Rydberg blockade on a line of 23, at detuning Δ = 1

23 atoms are numbered along a line, and first and second neighbours are blockaded. No such pair may be doubly excited. In units of half the Rabi frequency, H = −Σ σˣᵢ − Δk on the allowed configurations, where k counts excited atoms and Δ = 1. Bound the lowest energy E₀.

Bounds, including those on Hψ/ψ, ⟨k⟩ and the cliques' levels, are rounded outwards (lower ones down, upper ones up). Widths come from the printed bounds.

Keeping the blockade only inside the cliques {1,2,3}, {4,5,6}, {7,8,9}, {10,11}, {12,13,14}, {15,16,17}, {18,19,20}, {21,22,23} enlarges the space, which can only lower the energy. Each clique is then a superatom whose drive grows as √size, with lowest level −(1 + √(1 + 4×3))/2 > −2.303 and −(1 + √(1 + 4×2))/2 = −2, so E₀ ≥ −7×2.303 − 2 = −18.121.

Off-diagonal elements are ≤ 0, so E₀ ≥ min Hψ/ψ for any ψ > 0 (Barta). The N(k) configurations with k excitations leave at most F(k) atoms free to be excited. Take ψ = 0.79ᵏ. Then Hψ/ψ (last column) is lowest for an excited set that leaves the most free:
k | N | such a set | its free atoms | F | −k/0.79 − k − 0.79F ≥
0 | 1 | {} | {1…23} | 23 | −18.17
1 | 23 | {1} | {4…23} | 20 | −18.07
2 | 210 | {1,4} | {7…23} | 17 | −17.97
3 | 969 | {1,4,7} | {10…23} | 14 | −17.86
4 | 2380 | {1,4,7,10} | {13…23} | 11 | −17.76
5 | 3003 | {1,4,7,10,13} | {16…23} | 8 | −17.65
6 | 1716 | {1,4,7,10,13,16} | {19…23} | 5 | −17.55
7 | 330 | {1,4,7,10,13,16,19} | {22,23} | 2 | −17.45
8 | 9 | {1,4,7,10,13,16,19,22} | {} | 0 | −18.13
So this ψ gives E₀ ≥ −18.17. From above, ψ = 0.75ᵏ weights the rows by N×0.5625ᵏ ≈ 1, 12.9, 66.4, 172, 238, 169, 54.4, 5.88, 0.0902. The unrounded weights give ⟨k⟩ ≥ 3.9273, so E₀ ≤ −(1 + 2/0.75)⟨k⟩ ≤ −14.40.

Now let ψ be any function of k. Barta gives E₀ ≥ −17.67 if every ratio r(k) = ψ(k+1)/ψ(k) has F(k)r(k) ≤ 17.67 − k − k/r(k−1). Rounding each down:
  r(0) = 17.67/23 → 0.768
  r(1) = (17.67 − 1 − 1/0.768)/20 → 0.768
  r(2) = (17.67 − 2 − 2/0.768)/17 → 0.768
  r(3) = (17.67 − 3 − 3/0.768)/14 → 0.768
  r(4) = (17.67 − 4 − 4/0.768)/11 → 0.769
  r(5) = (17.67 − 5 − 5/0.769)/8 → 0.771
  r(6) = (17.67 − 6 − 6/0.771)/5 → 0.777
  r(7) = (17.67 − 7 − 7/0.777)/2 → 0.83
and finally 17.67 − 8 − 8/0.83 ≈ 0.031 ≥ 0. This is a tridiagonal eigenproblem with squared off-diagonals (k+1)F(k) = 23, 40, 51, 56, 55, 48, 35, 16. Rayleigh's upper bound replaces F(k) by its mean (k+1)N(k+1)/N(k), giving 23, 2²×210/23 ≈ 36.5, 3²×969/210 ≈ 41.5, 4²×2380/969 ≈ 39.3, 5²×3003/2380 ≈ 31.5, 6²×1716/3003 ≈ 20.6, 7²×330/1716 ≈ 9.42, 8²×9/330 ≈ 1.75.

Or each excited atom brings its own factor:
atoms | neighbours | factor | true occupation ≈
1, 23 | 1: {2,3} | 0.82 | 0.49
2, 22 | 2: {1,3,4} | 0.82 | 0.11
3, 21 | 3: {1,2,4,5} | 0.65 | 0.04
4, 20 | 4: {2,3,5,6} | 0.82 | 0.30
5, 19 | 5: {3,4,6,7} | 0.82 | 0.17
6, 18 | 6: {4,5,7,8} | 0.65 | 0.09
7, 17 | 7: {5,6,8,9} | 0.82 | 0.21
8, 16 | 8: {6,7,9,10} | 0.82 | 0.19
9, 15 | 9: {7,8,10,11} | 0.65 | 0.12
10, 14 | 10: {8,9,11,12} | 0.82 | 0.19
11, 13 | 11: {9,10,12,13} | 0.82 | 0.18
12 | 12: {10,11,13,14} | 0.65 | 0.14
Of the 8641 configurations, none is worse than the first of these three:
  {3,6,9,12,15,18,21} excited, none free: −7 − 7/0.65 ≥ −17.770
  {1,4,7,10,13,16,19,22} excited, none free: −8 − 8/0.82 ≥ −17.757
  {1,4,7,10,13,16,19,23} excited, none free: −8 − 8/0.82 ≥ −17.757
So E₀ ≥ −17.770, against −18.17 with one factor.

Barta's and Rayleigh's bounds, each optimized separately, with parameters counted after symmetry and widths relative to the 6.8153 that driving provably gains below −8:
  ψ(k), from the two tridiagonal eigenvalues (8 parameters): [−17.6665, −14.4359], 47%
  a factor per excited atom (12 parameters): [−17.7271, −14.6419], 45%
  × a function of k (19 parameters, 0.1 s): [−17.0402, −14.6630], 35%
  × a factor per free atom (30 parameters, 0.5 s): [−15.2954, −14.7926], 7.4%
  × pair factors at distance 2 in the blockade graph (39 parameters, 2 s): [−15.0311, −14.7989], 3.4%
  eigenvector (all 8641 configurations): [−14.8154, −14.8153]

Elsewhere ψ(k) gives [−4.96, −4.65] at Δ = −4, [−13.29, −11.08] at Δ = 0, [−23.07, −18.92] at Δ = 2 and [−160.81, −160.08] at Δ = 20. For large Δ the ends approach −8Δ − 16/Δ and −8Δ − 1.75/Δ.